Exactly solvable pieces for the SU(4) Heisenberg model on the triangular lattice

SU(4) spins, each with four colours, sit on the infinite triangular lattice. Its 2D cell has one site (A), and A(1,0) is A shifted by (1,0) cells. Each cell's three bonds are equivalent, with J = 1: A–A(1,0), A–A(0,1), A–A(1,−1).
H = Σ J Pᵢⱼ counts each bond once, and Pᵢⱼ swaps two sites' colours. Bound the ground-state energy per site, e.

Decimal bounds are rounded outwards (lower ones down, upper ones up). Gaps and percentages come from the printed numbers.

Let p be the mean of ⟨P⟩ over the bonds. There are 3 bonds per site, so e = 3p. An operator inequality on a small piece, averaged over its symmetry copies, constrains p in any state. Minimizing e under such constraints gives a lower bound. A piece's sites are numbered as listed. The sum C of all swaps within a set equals Σ (column − row) over the boxes of its Young diagram, which has at most four rows, and subsets' diagrams combine by the Littlewood–Richardson rule. Diagrams are given by row lengths, in the order of the C terms.

Single bonds allow −1 ≤ p ≤ 1, so e ≥ −3, with the optimum p = −1.

Stars.
(a) On the six-arm star {A, A(1,0), A(−1,0), A(0,1), A(0,−1), A(1,−1), A(−1,1)}, P₁₂+P₁₃+P₁₄+P₁₅+P₁₆+P₁₇ = C(1…7) − C(2…7) has minimum −3, at [2³,1] [2³] (C = −6, −3), [3,2,1,1] [3,2,1] (C = −3, 0) and [4,1³] [4,1,1] (C = 0, 3), and next −2. Its six bonds give 6p ≥ −3, which the last optimum's −6 violates.
By (a), e = (1/2)(6p) ≥ −3/2, now at p = −1/2.

Simplices gain nothing, as p = −1/2 still satisfies the one inequality kept for these pieces: 3p ≥ −3, from equal weights on the triangle {A, A(1,0), A(0,1)}.

Complete multipartite pieces gain nothing, as p = −1/2 still satisfies the one inequality kept for these pieces: 4p ≥ −4, from equal weights on the square {A, A(1,0), A(0,1), A(1,−1)} (opposite corners first).

Pieces with weighted inner bonds gain nothing, as p = −1/2 still satisfies both inequalities kept for these pieces: −3p ≥ −3, from weights 1 (2–3) and −2 (1–2, 1–3) on the triangle {A, A(1,0), A(0,1)}; and 3p ≥ −3, from weights 2 (1–2, 1–3) and −1 (2–3) on the triangle {A, A(1,0), A(0,1)}.

Trial states give upper bounds.
A group of n sites, antisymmetrized in n colours, has P = −1 inside. Between groups of n and m sites with s colours in common, ⟨P⟩ = s/(nm).
Colour {A, A(−1,0), A(−1,1)} with 1,2,3, {A(0,1), A(1,1), A(0,2)} with 1,2,4 and {A(1,0), A(1,−1), A(2,−1)} with 2,3,4, and repeat by (3,0) and (0,3). Then p = (9 × (−1) + 18 × 2/9)/27 = −5/27, so e ≤ −5/9 < −0.5555.
Colour {A, A(−1,0), A(0,−1), A(−1,1)} with 1,2,3,4, and repeat by (2,−2) and (1,1). Then p = (5 × (−1) + 7 × 1/4)/12 = −13/48, so e ≤ −13/16 = −0.8125.
Random colours have e = 3/4, and the second state gains 25/16 on that.

Each row keeps the pieces above it, except in the last column. Gaps run from the exact fractions above to the −13/16 of the second state, relative to that gain.
pieces added | inequalities kept for these pieces (the strongest for each left side) | e ≥ | gap | e ≥ from these and single bonds
single bonds | 2 | −3.0000 | 140% | −3.0000
stars | 1 | −1.5000 | 44% | −1.5000
simplices | 1 | −1.5000 | 44% | −3.0000
complete multipartite pieces | 1 | −1.5000 | 44% | −3.0000
pieces with weighted inner bonds | 2 | −1.5000 | 44% | −3.0000

So −1.5000 ≤ e ≤ −0.8125.

With unweighted pieces alone, the bound depends on the number of colours as follows:
colours | inequalities that decide | e ≥
3 | 6p ≥ −2 (six-arm star) | −1
4 | 6p ≥ −3 (six-arm star) | −3/2
5 | 6p ≥ −4 (six-arm star) | −2
6 | 6p ≥ −5 (six-arm star) | −5/2
8 | p ≥ −1 (bond) | −3